Bosons with pair hopping on the face-centred cubic lattice at filling 1

Each site of the infinite face-centred cubic lattice holds any number of bosons, n = b†b. A site has 12 neighbours.
H = −Σ_⟨ij⟩ K_ij + Σ u_i, with K_ij = b_i†b_j + (1/8)b_i†²b_j² + h.c. and u = 6n(n − 1).
Bound e, the lowest energy per site at mean density ⟨n⟩ = 1.

Bounds are rounded outwards (lower ones down, upper ones up). Gaps come from the printed numbers.

Anderson's bound writes H as a sum of overlapping cluster Hamiltonians h, each at least its lowest level. A chemical potential handles the density: replacing u by v = u + 3.5n shifts e by 3.5. Each h conserves N = Σ n, so small N can be diagonalized (levels at or near the minimum are rounded down, to certified floors). For the tail of large N, h is bounded by a sum of one-site floors, since K_ij ≤ κ_i + κ_j with κ = (7/8)n + (1/8)n².
A bond has h = −K₁₂ + (1/12)(v₁ + v₂). On |1, 1⟩, |2, 0⟩ (symmetrized) it is [7/12, −2; −2, 4/3]. For N = 0…4 the lowest levels are 0, −0.708, −1.0766, −1.072, −0.696. For whole n the floor is 0.375n² − (13/12)n ≥ 0.7n − 31/15 on each end, so h ≥ 0.7N − 62/15, which is at least −0.6334 from N = 5 on. So e ≥ −3.5 + 6 × (−1.0766) ≥ −9.960.

For the star of bonds around a site, let h be 0.53u + 2.11n at the centre, plus the mean of 0.47u + 2.63n − 6K over its 12 neighbours. For N = 0…16 the lowest levels are 0, −0.809, −1.414, −1.908, −2.322, −2.673, −2.969, −3.216, −3.419, −3.578, −3.697, −3.776, −3.816, −3.818, −3.782, −3.708, −3.598, and none is below −3.450 from there to N = 31. For whole n the floor is 2.43n² − 6.32n ≥ 0.41n − 4.3 on the centre and 0.1725n² − (34/75)n ≥ 0.41n − 1.0375 on each of 12 tips, so h ≥ 0.41N − 16.75, which is at least −3.63 from N = 32 on. The stars add up to H with u replaced by u + 4.74n, so e ≥ −4.74 − 3.818 ≥ −8.558.

Trial states bound e from above. The best Gutzwiller product of one-site states that was found has probabilities P(0), P(1), … ≈ 0.287, 0.472, 0.199, 0.038, 0.004, <0.001, … with |⟨b⟩| = 0.98. From its unrounded amplitudes, on-site energy 4.075 and hopping −12.403 give e ≤ −8.328. Products of clusters of 2 sites, holding 1/12 of the bonds, give −8.331. Those of 3 sites, holding 1/6 of the bonds, give −8.334. Those of 4 sites, holding 1/4 of the bonds, give −8.338.

In the table, a cluster's bonds first have equal weights within a class, each with its share of its ends. Then each u, n and bond gets its own weight. The chemical potential is optimized for every entry. Sectors up to the listed N are certified one by one, on symmetric states, which hold the lowest level by Perron–Frobenius. A 4-clique is four mutually bonded sites, and also counts as two triangles on one bond. Gaps from the reweighted bounds to −8.338 are relative to T = 12.4, the size of the hopping energy in the cluster product.
clusters | sites | N ≤ | states in the largest sector | e ≥ (equal) | e ≥ (reweighted) | gap | seconds
bonds | 2 | 24 | 13 | −9.960 | −9.960 | 13% | 0.1
triangles | 3 | 8 | 10 | −9.375 | −9.375 | 8.4% | 0.06
4-cliques | 4 | 10 | 23 | −9.099 | −9.099 | 6.1% | 0.07
two triangles on one bond | 4, 4, 4 | 10 | 91 | −9.105 | −9.099 | 6.1% | 0.5
stars | 13 | 31 | 29326 | −8.560 | −8.558 | 1.8% | 22

For the stars, leaving the weights of n or of u unoptimized gives −8.559 or −8.560. With all weights free, also making equivalent sites agree on every P(n) up to n = 4 adds nothing visible. At the reweighted optimum (−8.558) the 13-site cluster has N = 13, and P(n) ≈ 0.278, 0.485, 0.200, 0.034, 0.003, <0.001, … on a site of degree 12, against 0.287, 0.473, 0.199, 0.037, 0.004, <0.001, … in the cluster product. Thus −8.558 ≤ e ≤ −8.338.

With the hopping scaled by s, using reweighted 4-cliques:
s | e ≥ | Gutzwiller e ≤ | its largest |⟨b⟩|
1/4 | −0.788 | −0.267 | 0.69
1/2 | −3.146 | −2.474 | 0.92
3/4 | −6.037 | −5.293 | 0.96
5/4 | −12.240 | −11.474 | 0.99
As e is concave in s, the true hopping energy at s = 1 is at least (−12.24 + 8.338)/0.25 = −15.608 and at most (−8.338 + 3.146)/0.5 = −10.384.